Weighted Anderson clusters for the spin-(½, 1, 2, 1) Heisenberg chain of linear tetramers

Each cell n ∈ ℤ has spins aₙ, bₙ, cₙ and dₙ of lengths ½, 1, 2 and 1 (ħ = 1), and

H = Σₙ [aₙ·bₙ + cₙ·dₙ + 0.5 bₙ·cₙ + 1.5 dₙ·aₙ₊₁].

Bound the ground-state energy per cell, e, by sharing each coupling among its copies in a finite cluster, equally and then optimally.

Gaps and percentage ranges come from the printed, rounded bounds, and the ranges are rounded outwards (lower ends down, upper ends up).

If the translates of K add up to H, then e is at least K's lowest level. All bounds are verified and rounded outwards. On the consecutive sites c₁, d₁, a₂, b₂, c₂ (written c₁…c₂), equal shares give

K = a₂·b₂ + c₁·d₁ + (1/2) b₂·c₂ + (3/2) d₁·a₂.

The lowest sectors of K begin at −5.339 for total spin ½ (10 multiplets), −5.585 for 3/2 (16), −5.818 for 5/2 (17) and −4.477 for 7/2 (14). So e ≥ −5.818.

On b₁…c₂, equal shares give

K = a₂·b₂ + c₁·d₁ + (1/4) (b₁·c₁ + b₂·c₂) + (3/2) d₁·a₂.

The lowest sectors of K begin at −5.483 for total spin ½ (26 multiplets), −5.8341 for 3/2 (43), −5.486 for 5/2 (47) and −4.851 for 7/2 (40). So e ≥ −5.835.

The lowest multiplet has ⟨b₁·c₁⟩ = −2.90 and ⟨b₂·c₂⟩ = −2.54. To first order, moving part of a positive coupling to a copy with a higher mean raises the level. Optimizing and rounding gives

K = a₂·b₂ + c₁·d₁ + 0.1 b₁·c₁ + 0.4 b₂·c₂ + 1.5 d₁·a₂.

The lowest sectors of K begin at −5.523 for total spin ½, −5.8034 for 3/2, −5.650 for 5/2 and −5.384 for 7/2. So e ≥ −5.804.

Matrix-product states of bond dimension χ give e ≤ −5.507 (χ = 2), −5.711 (χ = 4), −5.728 (χ = 8) and −5.729 (χ = 16 to 48). For 8 of the 16 clusters tried, picked by their results, the table has the lower bound with equal shares, that level's total spin, and the bound with optimized shares. A gap is the distance to −5.729 as a fraction of |e| ≈ 5.729.

cluster | spins | states | equal shares | total spin | gap | optimized | gap | time
a₁…a₂ | 5 | 180 | −5.987 | 1 | 4.5% | −5.987 | 4.5% | 0.01 s
b₁…b₂ | 5 | 270 | −6.003 | ½ | 4.8% | −6.003 | 4.8% | 0.01 s
d₁…d₂ | 5 | 270 | −6.243 | ½ | 9.0% | −6.243 | 9.0% | 0.01 s
c₁…c₂ | 5 | 450 | −5.818 | 5/2 | 1.6% | −5.818 | 1.6% | 0.01 s
b₁…c₂ | 6 | 1350 | −5.835 | 3/2 | 1.9% | −5.804 | 1.3% | 0.03 s
c₁…a₃ | 7 | 2700 | −5.831 | 2 | 1.8% | −5.781 | 0.91% | 0.05 s
b₁…a₃ | 8 | 8100 | −5.908 | 1 | 3.1% | −5.778 | 0.86% | 0.09 s
a₁…a₃ | 9 | 16200 | −5.863 | 3/2 | 2.3% | −5.768 | 0.68% | 0.2 s

So −5.768 ≤ e ≤ −5.729. The lower bound comes from the row a₁…a₃, whose shares are listed below. The cluster d₁…d₂, which cuts c₁·d₁ on the left and d₂·a₃ on the right, leaves an optimized gap of 0.514, which is 5.8 times the 0.089 of c₁…c₂, which cuts b₁·c₁ on the left and c₂·d₂ on the right. On c₁…a₃ optimizing gains 0.050. With the rest kept equal, reweighting cₙ·dₙ alone recovers 51% of the unrounded gain; dₙ·aₙ₊₁ alone, 93% (separate gains need not add up).

On a₁…a₃, the rounded shares below, listed from left to right, prove e ≥ −5.768. At the optimum, some state of the lowest level gives all copies of a term one mean. The means are uncertified.

term | copies' means at equal shares | new shares | common mean at the optimum | trial state
aₙ·bₙ | −0.90, −0.64 | 0.08, 0.92 | −0.664 | −0.645
cₙ·dₙ | −2.75, −2.61 | 0.75, 0.25 | −2.743 | −2.740
bₙ·cₙ | −2.45, −2.66 | 0.11, 0.39 | −2.662 | −2.650
dₙ·aₙ₊₁ | −0.68, −0.83 | 1.29, 0.21 | −0.686 | −0.680

The classical energy is −4.25, so fluctuations deepen it by 34.8 to 35.8%. Linear spin-wave theory gives −5.6585, above [−5.768, −5.729].

With coupling J on dₙ·aₙ₊₁, the cluster b₁…c₂ has these rounded best shares. The upper bounds use χ ≤ 16.

J | equal-share bound | shares of bₙ·cₙ | e ≥ | e ≤
0.375 | −5.328 | 0, 0.5 | −5.241 | −5.176
0.75 | −5.438 | 0.1, 0.4 | −5.381 | −5.304
2.25 | −6.379 | 0.1, 0.4 | −6.360 | −6.294
3 | −7.003 | 0.1, 0.4 | −6.989 | −6.933